Dicke model of 5 + 20 + 2 qubits with a diamagnetic term

Qubits with Pauli matrices X, Y, Z form groups of N = 5, 20 and 2, and Σₛ sums over group s. They couple to an untruncated mode through q = a + a† and yₛ = ΣₛXᵢ/√Nₛ. In units of a's quantum,
H = a†a + 0.125Σ₁Zᵢ + 0.25Σ₂Zᵢ + 2Σ₃Zᵢ + 0.25q² + 0.6qy₁ + 0.2qy₂ + 0.6qy₃.
Enclose the ground energy E over all spin sectors, and ⟨q²⟩.

Bounds are rounded outwards (lower ones down, upper ones up), and product states' energies are rounded up. Gaps come from the printed numbers.

With |A|² = A†A, a†a = |a − a†|²/4 + q²/4 − 1/2, so the commuting coordinates x = (q, y₁, y₂, y₃) have the potential xᵀKx/4, with K = [2, 1.2, 0.4, 1.2; 1.2, 0, 0, 0; 0.4, 0, 0, 0; 1.2, 0, 0, 0]. The qubits' splittings are Δ = 0.25, 0.5, 4. If each group were an oscillator (Holstein–Primakoff), the squared frequencies would be the eigenvalues of diag(1, 0.25, 0.5, 4)(K + diag(0, 0.25, 0.5, 4)), so z⁴ − 18.3125z³ + 31.440625z² − 1.34625z − 1.11 = 0 and z ≈ −0.161, 0.228, 1.85, 16.4. A negative root means that ⟨X⟩ = 0 is unstable at large N, so there is no estimate. A product state with ⟨X⟩ = 0.972, 0.324, 0.376, and each mode in its best Gaussian state, gives E ≤ −10.2061. Ritz's method on 1638 permutation-symmetric states about ⟨X⟩ = 0 gives E ≤ −10.2710, a gain of C ≈ 0.0649.

From below, subtract |A|²/4 for one operator A on each mode and each qubit, as if the ground state were a Gaussian in x.
For a: A = (a − a†) + 1.336q + 0.958y₁ + 0.232y₂ + 0.239y₃. Its commutator leaves (1.336 − 1)/2 = 0.168.
For a qubit of group 1: A = −icY + 1.027(X − y₁/√5) + (0.097q + 0.141y₁ − 0.049y₂ − 0.006y₃)/√5. Its own X has the weight 1.027 + (0.141 − 1.027)/5 = 0.8498, so c = 0.25/0.8498 ≈ 0.29419 makes the commutator supply 0.125Z. In the sum over the group, Σ(X − y/√N)² = N − y² and its cross terms cancel, so the group costs 5(c² + 1.027²)/4 ≤ 1.4266.
For a qubit of group 2: A = −icY + 0.729(X − y₂/√20) + (0.151q − 0.317y₁ + 0.687y₂ − 0.008y₃)/√20. Its own X has the weight 0.729 + (0.687 − 0.729)/20 = 0.7269, so c = 0.5/0.7269 ≈ 0.687853, and the cost is 20(c² + 0.729²)/4 ≤ 5.023.
For a qubit of group 3: A = −icY + 2.091(X − y₃/√2) + (0.424q − 0.111y₁ − 0.024y₂ + 2.076y₃)/√2. Its own X has the weight 2.091 + (2.076 − 2.091)/2 = 2.0835, so c = 4/2.0835 ≈ 1.91985, and the cost is 2(c² + 2.091²)/4 ≤ 4.0291.
Let W's rows be the linear forms in x that end each A. What is left of K is
K + diag(0, 1.027², 0.729², 2.091²) − WᵀW = [0.003118, 0.001366, 0.00124, 0.002262; 0.001366, 0.004274, −0.000232, −0.000216; 0.00124, −0.000232, 0.002671, −0.000422; 0.002262, −0.000216, −0.000422, 0.005284].
That is positive semidefinite, with the nonzero pivots 0.0031, 0.0037, 0.0020, 0.0020, so E ≥ 0.168 − 1.4266 − 5.023 − 4.0291 = −10.3107.

With more digits, and with parts of W left out:
restriction | lower bound | gap/C | time
no x in the mode's A (adiabatic) | −10.914 | 9.9 | 20 ms
W diagonal | −12.039 | 27 | 20 ms
no q in the qubits' A | −10.429 | 2.4 | 20 ms
no y in the mode's A | −10.849 | 8.9 | 20 ms
no restriction | −10.3052 | 0.53 | 10 ms

Re-optimized squares give H + 0.05q² ≥ −10.1133 and H − 0.05q² ≥ −10.5534. Subtracting E ≤ −10.271 and dividing shows 3.154 ≤ ⟨q²⟩ ≤ 5.648 in the ground state, where a's vacuum has 1.

With one thing changed, and C taken afresh in each row:
change | product state's ⟨X⟩ | its energy | oscillator estimate | E | gap/C
mode–qubit couplings × 0.25 | 0, 0, 0 | −9.4178932 | −9.4320669 | [−9.4319449, −9.4319369] | 5.7e-4
× 0.5 | 0, 0, 0 | −9.41789 | −9.49218 | [−9.48520, −9.48460] | 0.0090
× 0.75 | 0.866, 0.143, 0.168 | −9.574 | unstable | [−9.681, −9.659] | 0.26
× 1.5 | 0.997, 0.73, 0.785 | −13.676 | unstable | [−13.776, −13.723] | 1.1
× 2 | 0.999, 0.903, 0.928 | −20.692 | unstable | [−20.773, −20.713] | 2.9
each N × 4 | 0.972, 0.324, 0.376 | −41.445 | unstable | [−41.539, −41.508] | 0.49
each N × 20 | 0.972, 0.324, 0.376 | −208.057 | unstable | [−208.149, −208.120] | 0.46